Casimir bounds for Fe₄ as a sulfide-bridged cubane

Site 1 is Fe²⁺ (s = 2); sites 2, 3, 4 are Fe³⁺ (s = 5/2). H = Σ J Sᵢ·Sⱼ over 6 bonds (model values, cm⁻¹):
J = 300 on 2–3, 2–4, 3–4
J = 150 on 1–2, 1–3, 1–4
Bound E₀, the lowest of its 1080 energies, by splitting H into solvable pieces.

Bounds are rounded outwards (lower ones down, upper ones up). Gaps come from the printed bounds.

If H is a sum of pieces, E₀ is at least the sum of their lowest eigenvalues. S(A) sums the spins on the sites A, so S(A)² = Σ s(s+1) + 2Σ Sᵢ·Sⱼ. Two such spins of sizes a and b, coupled to c (written a ⊗ b → c), have S(A)·S(B) = [c(c+1) − a(a+1) − b(b+1)]/2. Images are under the 6 symmetries generated by (3 4) and (2 3).

Minimizing each bond, E₀ ≥ −3×150×2×(5/2 + 1) − 3×300×(5/2)×(5/2 + 1) = −11025. That would need S₂·S(1,3,4) = −7 − 2×8.75 = −24.5, below its minimum −20.

A star is a site with some of its neighbours. A linear program shares the couplings among stars:
  150 S₂·S(1,3,4) ≥ −150×(5/2)×(7 + 1) = −3000; likewise S₃·S(1,2,4) and S₄·S(1,2,3)
Pairs in several pieces get their full J: 2×150 = 300 on 2–3 (and pairs equivalent by symmetry). So E₀ ≥ −3×3000 = −9000. No weights do better: ⟨Sᵢ·Sⱼ⟩ = −17/3 on 1–2, 1–3, 1–4; −43/6 on 2–3, 2–4, 3–4 obeys all such inequalities at this energy. But it makes S(1,2,3,4)² = 32.25 + 2×(−3×17/3 − 3×43/6) = −44.75, below its minimum 0.75.

Adding triangles and tetrahedra:
  75 S(1,2,3,4)² ≥ 75×(1/2)×(3/2) = 56.25
  75 S(2,3,4)² ≥ 75×(1/2)×(3/2) = 56.25
Pairs in several pieces get their full J: 2×150 = 300 on 2–3. Subtract the squares' s(s+1) terms, 75×6 + 450×8.75 = 4387.5. So E₀ ≥ 56.25 + 56.25 − 4387.5 = −4275. Bicliques such as S(1,2)·S(3,4) gain nothing.

S(A)², S(B)² and S(A)·S(B) commute, so mixed pieces are solvable too, bonded or not:
  150 S₁·S(2,3,4) + 150 S(2,3,4)² is least at 2 ⊗ 3/2 → 1/2: 150×(−4.5) + 150×3.75 = −112.5
Subtract the squares' s(s+1) terms, 450×8.75 = 3937.5. So E₀ ≥ −112.5 − 3937.5 = −4050.

Any state's mean energy bounds E₀ from above. A collinear state with 2, 3 down frustrates 1–4, 2–3 and gives −2×1875 − 2×750 + 750 + 1875 = −2625. In a coupled state Sᵢ acts as gᵢS(A) (projection theorem), with g = 1 at first. Joining A to B adds the energy K times the product S(A)·S(B), where K = Σ J gᵢgⱼ over the bonds between them:
  S₂ with S₃, 5/2 ⊗ 5/2 → 1: product (2 − 8.75 − 8.75)/2 = −7.75, K = 300, energy −2325; g scales by 1/2 and 1/2.
  S(2,3) with S₄, 1 ⊗ 5/2 → 3/2: product (3.75 − 2 − 8.75)/2 = −3.5, K = 2×300×(1/2) = 300, energy −1050; g scales by (2 − 3.5)/3.75 = −2/5 and 7/5.
  S₁ with S(2,3,4), 2 ⊗ 3/2 → 1/2: product (0.75 − 6 − 3.75)/2 = −4.5, K = 2×150×(−1/5) + 150×(7/5) = 150, energy −675.
So E₀ ≤ −2325 − 1050 − 675 = −4050, with S = 1/2.

method | certified E₀ | relative gap to −4050.0
6 bonds | ≥ −11025.0 | 172%
+ 16 stars | ≥ −9000.0 | 122%
+ 5 triangles and tetrahedra | ≥ −4275.0 | 5.6%
+ 3 bicliques | ≥ −4275.0 | 5.6%
1 piece as above | ≥ −4050.0 | 0
SDP, ⟨O†O⟩ ≥ 0 for O linear in the spins (2 moments, <0.1 s) | ≥ −4162.6 | 2.8%
SDP, O quadratic (8 moments, <0.1 s) | ≥ −4087.6 | 0.93%
collinear | ≤ −2625.0 | 35%
coupled | ≤ −4050.0 | 0

The bounds meet: E₀ = −4050 cm⁻¹ exactly, and the coupled state minimizes every piece of the last split at once.